Raising a 2-RDM bound without knowing the answer: 6 electrons in 6 orbitals of oxazole with its C2–H7 bond stretched to 2.35 Å

Oxazole (C₃H₃NO, SMILES c1cocn1, with its heavy atoms numbered from the left), with its C2–H7 bond stretched from 1.07 to 2.35 Å. Bond lengths in Å: C1–C2 1.36; C4–N 1.29. We keep 6 electrons in 6 delocalized RHF/6-31G orbitals, named by their main parts, and freeze the other 30. Filled in the mean field: 1 = π(C4–N) + π(C1–C2), 2 = σ(C2–H7), 3 = π(C4–N) − π(C1–C2). Empty: 4 = σ*(C2–H7), 5 = π*(C4–N) − π*(C1–C2), 6 = π*(C4–N) + π*(C1–C2).

H = Σ h_pq E_pq + ½ Σ (pq|rs)(E_pq E_rs − δ_qr E_ps), where E_pq = a_p†a_q + b_p†b_q, and a and b annihilate up and down electrons. Our bounds are for this finite model, defined by these rounded integrals, with h_pq = h_qp, (pq|rs) = (qp|rs) = (rs|pq) and all others zero. Repulsion integrals under 8 were replaced by their mean field. All energies are in millihartree.
h11 = −1954, h22 = −1799, h33 = −1857, h44 = −1618, h55 = −1567, h66 = −1551, h13 = 95, h15 = 22, h16 = 37, h24 = −314, h35 = 125, h36 = −20, h56 = 107
(11|11) = 427, (11|22) = 192, (11|33) = 341, (11|44) = 192, (11|55) = 340, (11|66) = 411, (22|22) = 453, (22|33) = 268, (22|44) = 456, (22|55) = 253, (22|66) = 230, (33|33) = 368, (33|44) = 263, (33|55) = 359, (33|66) = 362, (44|44) = 493, (44|55) = 253, (44|66) = 228, (55|55) = 392, (55|66) = 356, (66|66) = 428
(13|13) = 84, (15|15) = 61, (16|16) = 85, (23|23) = 13, (24|24) = 180, (25|25) = 12, (26|26) = 8, (34|34) = 10, (35|35) = 82, (36|36) = 84, (45|45) = 10, (56|56) = 97
(11|13) = 32, (11|15) = −52, (11|16) = −37, (11|24) = 53, (11|35) = 14, (11|36) = −60, (11|56) = 36, (22|13) = −53, (22|15) = 24, (22|24) = 33, (22|35) = −73, (22|36) = 46, (22|56) = −69, (33|13) = −20, (33|15) = 11, (33|24) = 93, (33|35) = −20, (33|36) = 13, (33|56) = −23, (44|13) = −50, (44|15) = 24, (44|35) = −70, (44|36) = 46, (44|56) = −65, (55|13) = 13, (55|15) = 26, (55|24) = 87, (55|36) = 32, (55|56) = 12, (66|15) = −46, (66|16) = −19, (66|24) = 74, (66|36) = −52
(13|16) = −44, (13|24) = −26, (13|35) = 41, (13|56) = 85, (15|16) = 21, (15|24) = 14, (15|36) = 66, (16|35) = 36, (16|56) = −38, (23|25) = −12, (23|26) = 10, (23|34) = 11, (23|45) = −11, (23|46) = 8, (24|35) = −41, (24|36) = 28, (24|56) = −37, (25|26) = −10, (25|34) = −10, (25|45) = 10, (25|46) = −8, (26|34) = 8, (26|45) = −8, (34|45) = −9, (35|36) = −16, (35|56) = 54, (45|46) = −8

We want a good lower bound on the energy E of the lowest singlet, and will compare with a trial state only at the end. The variational 2-RDM (two-electron reduced density matrix) lower bound, or bootstrap, is a semidefinite program. Its unknowns are the one- and two-body moments (expectation values), and it minimizes ⟨H⟩ under conditions that the true state meets. The moments that it finds, the minimizer, need not be those of any state. They can be taken real, and averaged over spin rotations and the changes of orbitals' signs that leave H unchanged. We start with the sum rules ⟨N⟩ = 6, ⟨E_pq N⟩ = 6⟨E_pq⟩ and ⟨S²⟩ = 0, and with ⟨O†O⟩ ≥ 0 for every O that removes two electrons (the P condition), adds two (Q) or moves one (G). At each step we try further conditions, going on to larger ones, up to a limit, if none gains much. We shortlist them by their results, and from that list keep the cheapest that gains at least half as much as the best.

For orbital 1, say, α1 = a1†a1, β1 = b1†b1, α1′ = 1 − α1, n1 = E11, m1 = 2 − n1, S1 is its spin, and z1, s1 and d1 project on zero, single and double occupation. Numbers are computed in floating point unless they are called proved. Proved bounds are rounded outwards. Unproved energies and gains can be off by 1 in their last digit, as we round them so that they add up. Working uses the printed numbers, an expectation value given without working uses the unrounded moments, and a 0 may be a small number rounded.

Step 1. P, Q and G give −7100.584. We show a few of the moments, rounded, in units of 10⁻⁴.
moment | meaning | minimizer
n4 | electrons in σ*(C2–H7) | 2880
m2 | holes in σ(C2–H7) | 2776
m3 | holes in orbital 3 | 1170
m2n4 | holes in σ(C2–H7) times electrons in σ*(C2–H7) | 5492
m3n5 | holes in orbital 3 times electrons in orbital 5 | 1545
m1n6 | holes in orbital 1 times electrons in orbital 6 | 981
S1·S3 | spin correlation of orbital 1 and orbital 3 | −156
S4·S5 | spin correlation of σ*(C2–H7) and orbital 5 | −153
S5·S6 | spin correlation of orbital 5 and orbital 6 | −127
E42² | a pair from σ(C2–H7) to σ*(C2–H7) | −6711
E53² | a pair from orbital 3 to orbital 5 | −2878
E51E63 | electrons from orbital 1 to orbital 5 and from orbital 3 to orbital 6 | −2708

Erdahl's T2 condition is ⟨O†O + OO†⟩ ≥ 0 for any sum O of products of a creator followed by two annihilators. The three-body terms cancel. The negative eigenvalues of the whole T2 matrix, over spin orbitals, add up to −15758 in those units, with most weight on products of the orbitals 2†24 (4%), 3†24 (3%), 5†16 (3%) and 5†36 (3%).

To find the numbered tests, we scan thousands of simple inequalities at the minimizer, and pick a few that it breaks, favouring short ones with a large estimated gain.

(1) An orbital that is empty or doubly occupied acts as a spin ½ (Anderson's pseudospin), which adding a pair flips. W = ¼[(n5 − 1)(n6 − 1) + (E56² + E65²)] is a product of the pseudospins of orbitals 5 and 6. It is ¼ or −¾ if neither is singly occupied, and otherwise 0. So W ≤ ¼(1 − s5).
⟨¼(1 − s5) − W⟩ = ⟨¼ n6 + ½ d5 − ¼ n5n6 − ½ E65²⟩ = ¼(703) + ½(303) − ¼(667) − ½(386) = −32.5, which is impossible.

(2) The spin of orbital 6 can't pair fully with orbitals 3 and 5 at once. They have spin j ≤ 1, and its product with a spin ½ is at least −(j + 1)/2. So S6·(S3 + S5) ≥ −s6.
⟨s6 + S3·S6 + S5·S6⟩ = 157 + (−122) + (−127) = −92, which is impossible.

(3) X = n4 − m2, the electrons in σ(C2–H7) and σ*(C2–H7) less 2, takes integer values, so X² ≥ X.
⟨X⟩ = ⟨n4 − m2⟩ = 2880 − 2776 = 104
⟨X²⟩ = ⟨m2 + n4 + 2 z2 + 2 d4 − 2 m2n4⟩ = 2776 + 2880 + 2(1346) + 2(1325) − 2(5492) = 14
⟨½X(X − 1)⟩ = ½(14) − ½(104) = −45, which is impossible.

Braces limit O to some orbitals. Three sets in braces give the orbitals for each of O's three factors. Doublet or quartet limits O to that spin. We can ask that a few orbitals have a positive reduced density matrix, with only the electron numbers and spins that the other orbitals can complete. Its higher moments are new unknowns, shared with any other condition on those orbitals. The Brillouin conditions are ⟨[H, E_pq]⟩ = 0, which holds in any eigenstate.
A condition's cost is its number of Lagrange multipliers: one for an equation or inequality, and r(r + 1)/2 for each spin block with r rows, which makes 2034 for P, Q and G. Its least eigenvalue is that of its matrix at the current minimizer, in the moments' units, with a row for each distinct product of operators. Its gain is the rise in the bound when we add it and solve again. A density matrix has a row for each allowed state. Higher moments are chosen to make the least eigenvalue as large as possible, even where kept conditions share them.
To search for good orbitals for a type of condition, we estimate the gains of many choices, solve with up to three of the most promising, and list the best. Other candidates may just take the orbitals of a numbered test. In all we solve with 19 conditions, and list 10.
condition | cost | least eigenvalue | gain
(2) alone | 1 | – | 0.178
(3) alone | 1 | – | 0.277
Brillouin conditions | 15 | – | 0.000
density matrix of {1,6} | 15 | −17 | 0.259
density matrix of {2,4} | 15 | −8.2 | 0.361
(1) for every choice of orbitals | 30 | – | 0.149
quartet T2 on {1,5,6} | 45 | −51 | 0.888
density matrix of {3,5,6} | 105 | −6.3 | 1.187
doublet T2 on {1,3,5,6}†{2,4}{2,4} | 136 | −130 | 1.538
T2 on {1,3,5,6}†{2,4}{2,4} | 146 | −130 | 1.571
Nothing comes from the Brillouin conditions, since P, Q and G are the same in any orbitals, so that no rotation of the minimizer can lower its energy. We keep quartet T2 on {1,5,6}, and the bound rises to −7099.696.

Step 2. From here on we mostly pick moments that have changed a lot, or that a test below depends on.
moment | meaning | last minimizer | minimizer
m1 | holes in orbital 1 | 654 | 624
S1·S6 | spin correlation of orbital 1 and orbital 6 | 73 | 76
S4·S5 | spin correlation of σ*(C2–H7) and orbital 5 | −153 | −91
S4·S6 | spin correlation of σ*(C2–H7) and orbital 6 | 19 | −44
E62E43 | electrons from σ(C2–H7) to orbital 6 and from orbital 3 to σ*(C2–H7) | −714 | −1014

The negative eigenvalues of T2 add up to −15251, led by 2†24 (4%), 6†35 (3%), 3†24 (3%) and 1†24 (3%).

(4) The spin of orbital 6 can couple to orbital 1 only while that holds one electron, and S1·S6 is −¾ in a singlet and ¼ in a triplet. So S1·S6 ≤ ¼ s1.
⟨¼ s1 − S1·S6⟩ = ¼(232) − 76 = −18, which is impossible.

(5) W = S1·S3 − 3 S1·S6 vanishes unless orbital 1 has an unpaired electron. If only orbital 3 has one too, W ≥ −¾, and if only 6 has, W ≥ −¾. If both have, W is −½ in the quartet and ½ ± ½√13 in the doublets. So, rounding down, W ≥ −(11/8) s1.
⟨(11/8) s1 + S1·S3 − 3 S1·S6⟩ = (11/8)(232) + (−167) − 3(76) = −76, which is impossible.

We solve with 17 conditions, and list 10.
condition | cost | least eigenvalue | gain
(5) alone | 1 | – | 0.105
(4) alone | 1 | – | 0.160
Brillouin conditions | 15 | – | 0.004
(4) for every choice of orbitals | 30 | – | 0.182
density matrix of {1,3,6} | 105 | −3.8 | 1.195
(5) for every choice of orbitals | 120 | – | 0.164
T2 on {2,3}†{2}{2,4,5,6} | 126 | −47 | 0.459
doublet T2 on {1,3,5,6}†{2,4}{2,4} | 136 | −129 | 1.503
T2 on {1,3,5,6}†{2,4}{2,4} | 146 | −129 | 1.511
quartet T2 on {4,5,6}†{4,5,6}{2,3,5,6} | 378 | −78 | 1.344
We keep the density matrix of {1,3,6}, and the bound rises to −7098.501.

Step 3.
moment | meaning | last minimizer | minimizer
m1m2 | holes in orbital 1 times holes in σ(C2–H7) | 390 | 248
m1n4 | holes in orbital 1 times electrons in σ*(C2–H7) | 250 | 155
m2n4 | holes in σ(C2–H7) times electrons in σ*(C2–H7) | 5504 | 5511
S3·S4 | spin correlation of orbital 3 and σ*(C2–H7) | −23 | −4
E53² | a pair from orbital 3 to orbital 5 | −2951 | −3120

T1 is like T2, but for products of three annihilators. The negative eigenvalues of T1 add up to −3108, led by 246 (8%), 345 (8%), 126 (8%) and 245 (7%). Those of T2 add up to −12336, led by 2†24 (5%), 6†35 (3%), 4†24 (3%) and 2†23 (3%).

(6) This tests a diagonal element of T1 on σ(C2–H7) and σ*(C2–H7), with u = a2a4b4, writing (u,v) for ⟨u†v + vu†⟩.
(u,u) = ⟨α2α4β4 + α2′α4′β4′⟩ = ⟨½ m2 + d4 − ½ m2n4⟩ = ½(2794) + 1326 − ½(5511) = −32.5, which is impossible.

(7) An odd number of electrons in orbital 1, σ(C2–H7) and σ*(C2–H7) leaves a net spin. With Y = m1 − m2 + n4 − 1 and T = S1 + S2 + S4, Y + 2Tz is odd, so its square is at least 1, and averaging over rotations gives 3Y² + 4T² ≥ 3.
⟨Y²⟩ = ⟨1 − m1 + 3 m2 − n4 + 2 z1 + 2 z2 + 2 d4 − 2 m1m2 + 2 m1n4 − 2 m2n4⟩ = 10000 − 620 + 3(2794) − 2884 + 2(173) + 2(1356) + 2(1326) − 2(248) + 2(155) − 2(5511) = 9380
⟨T²⟩ = ⟨¾ s1 + ¾ s2 + ¾ s4 + 2 S1·S2 + 2 S1·S4 + 2 S2·S4⟩ = ¾(273) + ¾(83) + ¾(232) + 2(−3) + 2(−30) + 2(−11) = 353
⟨3Y² + 4T² − 3⟩ = 3(9380) + 4(353) − 30000 = −448, which is impossible.

We solve with 18 conditions, and list 9.
condition | cost | least eigenvalue | gain
T1 on {2}{4}{4} | 1 | −32 | 0.242
T1 on {2,4} | 3 | −33 | 0.317
quartet T2 on {2,3,4} | 45 | −27 | 0.123
(7) for every choice of orbitals | 60 | – | 0.079
density matrix of {1,2,4} | 105 | −3.7 | 0.624
density matrix of {2,3,4} | 105 | −3.0 | 0.735
doublet T2 on {1,3,5,6}†{2,4}{2,4} | 136 | −107 | 1.459
T2 on {2}†{2,4}{1,3,5,6} | 172 | −100 | 0.934
quartet T2 on {2,3}†{2,4,5,6}{3,4,5,6} | 210 | −79 | 0.923
We keep the density matrix of {2,3,4}, and the bound rises to −7097.766.

Step 4.
moment | meaning | last minimizer | minimizer
n4 | electrons in σ*(C2–H7) | 2884 | 2825
S1·S4 | spin correlation of orbital 1 and σ*(C2–H7) | −30 | 5
S2·S3 | spin correlation of σ(C2–H7) and orbital 3 | −78 | −37
S4·S5 | spin correlation of σ*(C2–H7) and orbital 5 | −85 | −34
E63² | a pair from orbital 3 to orbital 6 | −1737 | −1828

The negative eigenvalues of T2 add up to −11501, led by 2†24 (5%), 4†24 (4%), 6†35 (3%) and 3†24 (3%).

(8) This tests the amplitude for moving two electrons from orbital 3 and σ*(C2–H7) to σ(C2–H7) and orbital 5 with the T1 operators u = a2b3a4, v = b2a3a4, w = a2b2a5 and x = a2b2a6.
(u,u) = ⟨α2β3α4 + α2′β3′α4′⟩ = ⟨½ n4 + ¼ m2m3 − ¼ m2n4 − ¼ m3n4 − ⅓ S2·S3 + ⅓ S2·S4 − ⅓ S3·S4⟩ = 38
(v,v) = ⟨β2α3α4 + β2′α3′α4′⟩ = ⟨½ n4 + ¼ m2m3 − ¼ m2n4 − ¼ m3n4 − ⅓ S2·S3 − ⅓ S2·S4 + ⅓ S3·S4⟩ = 41
(w,w) = ⟨α2β2α5 + α2′β2′α5′⟩ = ⟨½ n5 + z2 − ½ m2n5⟩ = 1577
(x,x) = ⟨α2β2α6 + α2′β2′α6′⟩ = ⟨½ n6 + z2 − ½ m2n6⟩ = 1521
(u,v) = ⟨−a2†b3†b2a3⟩ = ⟨⅔ S2·S3⟩ = −24
(u,w) = ⟨a5†b2†b3a4⟩ = ⟨⅓ E23E54 + ⅙ E53E24⟩ = 246
(u,x) = ⟨a6†b2†b3a4⟩ = ⟨⅓ E23E64 + ⅙ E63E24⟩ = −212
(v,w) = ⟨−a2†a5†a4a3⟩ = ⟨−⅙ E23E54 + ⅙ E53E24⟩ = −285
(v,x) = ⟨−a2†a6†a4a3⟩ = ⟨−⅙ E23E64 + ⅙ E63E24⟩ = 164
(w,x) = ⟨a6†a5 − a6†a5α2′ − a6†a5β2′⟩ = ⟨½ E65 − ½ E65m2⟩ = 55
For O = 3u − 3v − w + x, (O,O) = 9(38) + 9(41) + 1577 + 1521 − 18(−24) − 6(246) + 6(−212) + 6(−285) − 6(164) − 2(55) = −1311, which is impossible.

We solve with 13 conditions, and list 7.
condition | cost | least eigenvalue | gain
(8) alone | 1 | – | 0.403
(8) with any coefficients | 10 | −70 | 0.439
doublet T2 on {1,3,5,6}†{2,4}{2,4} | 136 | −117 | 1.537
T2 on {1,3,5,6}†{2,4}{2,4} | 146 | −117 | 1.545
quartet T2 on {1,3,5,6} | 300 | −31 | 0.578
quartet T2 on {2,3,4,5}†{2,4,5,6}{3,4,5,6} | 820 | −96 | 1.986
doublet T2 on {1,3,5,6}†{2,4}{3,5,6} | 1176 | −161 | 2.083
We keep doublet T2 on {1,3,5,6}†{2,4}{2,4}, and the bound rises to −7096.229.

Step 5.
moment | meaning | last minimizer | minimizer
n5 | electrons in orbital 5 | 964 | 934
n6 | electrons in orbital 6 | 717 | 706
S2·S3 | spin correlation of σ(C2–H7) and orbital 3 | −37 | −109
S4·S5 | spin correlation of σ*(C2–H7) and orbital 5 | −34 | −121
E52E43 | electrons from σ(C2–H7) to orbital 5 and from orbital 3 to σ*(C2–H7) | 829 | 1014

The negative eigenvalues of T1 add up to −2243, led by 126 (9%), 345 (9%), 236 (8%) and 235 (8%). Those of T2 add up to −8313, led by 2†24 (4%), 6†35 (4%), 5†26 (3%) and 4†16 (3%).

(9) This tests the amplitude for moving two electrons from orbitals 3 and 5 to orbitals 1 and 6 with the T1 operators u = a1b1a6, v = b1a3a5 and w = a1b1a5.
(u,u) = ⟨α1β1α6 + α1′β1′α6′⟩ = ⟨½ n6 + z1 − ½ m1n6⟩ = 114
(v,v) = ⟨β1α3α5 + β1′α3′α5′⟩ = ⟨½ n5 + ¼ m1m3 − ¼ m1n5 − ¼ m3n5 − ⅓ S1·S3 − ⅓ S1·S5 + ⅓ S3·S5⟩ = 151
(w,w) = ⟨α1β1α5 + α1′β1′α5′⟩ = ⟨½ n5 + z1 − ½ m1n5⟩ = 339
(u,v) = ⟨−a1†a6†a5a3⟩ = ⟨−⅙ E13E65 + ⅙ E63E15⟩ = 134
(u,w) = ⟨a6†a5 − a6†a5α1′ − a6†a5β1′⟩ = ⟨½ E65 − ½ E65m1⟩ = −99
(v,w) = ⟨a3†a1β1′ − a3†a1α5⟩ = ⟨½ E31m1 − ⅙ E31n5 + ⅙ E51E35⟩ = −19
For O = 4u − 3v + w, (O,O) = 16(114) + 9(151) + 339 − 24(134) + 8(−99) − 6(−19) = −372, which is impossible.

Three-positivity is ⟨O†O⟩ ≥ 0 for every O with terms of degree one and three, with the three-body moments as new unknowns.
We solve with 17 conditions, and list 8.
condition | cost | least eigenvalue | gain
Brillouin conditions | 15 | – | 0.006
T1 on {1}{1,3}{5,6} | 24 | −22 | 0.271
density matrix of {1,3,5,6} | 860 | −2.1 | 2.114
three-positivity on {1,5,6} | 1094 | −18 | 0.514
doublet T2 on {1,3,5,6}†{2,4}{3,5,6} | 1176 | −109 | 0.818
quartet T2 on {2,3,4,5,6} | 1275 | −73 | 1.414
T2 on {2,4,5,6}†{5,6}{1,2,3} | 1476 | −56 | 0.819
doublet T2 on {2,3,4,5,6}†{1,3}{3,5,6} | 1540 | −99 | 0.935
We keep the density matrix of {1,3,5,6}, and the bound rises to −7094.115.

Step 6.
moment | meaning | last minimizer | minimizer
m2n6 | holes in σ(C2–H7) times electrons in orbital 6 | 418 | 239
n4n5 | electrons in σ*(C2–H7) times electrons in orbital 5 | 342 | 292
S5·S6 | spin correlation of orbital 5 and orbital 6 | −128 | −192
E32E64 | electrons from σ(C2–H7) to orbital 3 and from σ*(C2–H7) to orbital 6 | −134 | −196
E61E53 | electrons from orbital 1 to orbital 6 and from orbital 3 to orbital 5 | −423 | −541

The negative eigenvalues of T1 add up to −1717, led by 245 (10%), 236 (7%), 136 (7%) and 235 (7%). Those of T2 add up to −5136, led by 3†24 (5%), 2†24 (5%), 4†24 (5%) and 1†24 (4%).

(10) This tests the amplitude for moving two electrons from σ(C2–H7) and σ*(C2–H7) to orbitals 3 and 6 with the T1 operators u = b2a4a5, v = b3a5a6 and w = a2b2a5.
(u,u) = ⟨β2α4α5 + β2′α4′α5′⟩ = ⟨½ m2 − ¼ m2n4 − ¼ m2n5 + ¼ n4n5 − ⅓ S2·S4 − ⅓ S2·S5 + ⅓ S4·S5⟩ = 7
(v,v) = ⟨β3α5α6 + β3′α5′α6′⟩ = ⟨½ m3 − ¼ m3n5 − ¼ m3n6 + ¼ n5n6 − ⅓ S3·S5 − ⅓ S3·S6 + ⅓ S5·S6⟩ = 68
(w,w) = ⟨α2β2α5 + α2′β2′α5′⟩ = ⟨½ n5 + z2 − ½ m2n5⟩ = 1629
(u,v) = ⟨−a6†b3†b2a4⟩ = ⟨−⅓ E32E64 − ⅙ E62E34⟩ = 50
(u,w) = ⟨a4†a2β2′ − a4†a2α5⟩ = ⟨½ E42m2 − ⅙ E42n5 + ⅙ E52E45⟩ = 112
(v,w) = ⟨a6†b3†b2a2⟩ = ⟨½ E32E62⟩ = −29
For O = 12u − 6v − w, (O,O) = 144(7) + 36(68) + 1629 − 144(50) − 24(112) + 12(−29) = −5151, which is impossible.

We solve with 12 conditions, and list 7.
condition | cost | least eigenvalue | gain
(10) with any coefficients | 6 | −29 | 0.077
T1 on {5}{2,3}{2,4,6} | 81 | −38 | 0.095
quartet T2 on {2,3,4,6} | 300 | −28 | 0.069
density matrix of {2,3,4,6} | 860 | −1.9 | 0.437
three-positivity on {2,3,5} | 1094 | −1.5 | 0.001
all of T1 | 2695 | −78 | 1.224
quartet T2 on {1,3,4,5,6}†{1,3,4,5,6}{2,3,4,5,6} | 2850 | −66 | 1.260
We keep all of T1, and the bound rises to −7092.891.

We stop here, at our limit of six steps.

How much is still missing? The bound has risen by 7.693, while the sum of T2's negative eigenvalues, in units of 10⁻⁴, has gone from −15758 to −713. But that sum can't see what T2 itself misses, so a small one doesn't mean a small gap. To know, we need an upper bound.
A configuration lists the number of electrons in each orbital. The upper bound comes from a trial state, here the lowest singlet eigenvector, at −7091.332. Its main configurations, with their weights rounded down, are 222000 79.6%, 202200 11.9%, 121011 2.2%, 220020 1.7%, 211110 0.83%, 022002 0.68%. So the gap was 9.252 and is now 1.559, with 83% of it closed.

T2′ extends T2 by letting each of its two squares add its own single annihilators, on any of the same orbitals, to O.
These six additions cost 3946. Leaving out each addition in turn would lose 0.000, 0.000, 0.007, 0.000, 0.386 and 1.224. So doublet T2 on {1,3,5,6}†{2,4}{2,4}, for one, could now be dropped. For comparison, P, Q and G would leave 2.054 with all of T1 at a cost of 2695, or 0.364 with all of T2′ at a cost of 30201.

For the conditions that we kept, the Lagrange multipliers write H as a constant plus terms with nonnegative expectation values (a sum-of-squares certificate, too long to print). Rounding them and the trial state, checking in exact arithmetic and rounding the result outwards proves −7092.892 ≤ E ≤ −7091.332.
Evaluating the certificate in the trial state shows where the remaining gap is, rounded so as to add up: 0.205 in P, 0.113 in Q, 0.504 in G, 0.003 in the density matrix of {1,3,6}, 0.025 in the density matrix of {2,3,4}, 0.067 in the density matrix of {1,3,5,6} and 0.642 in all of T1. The other conditions have under 0.001 each.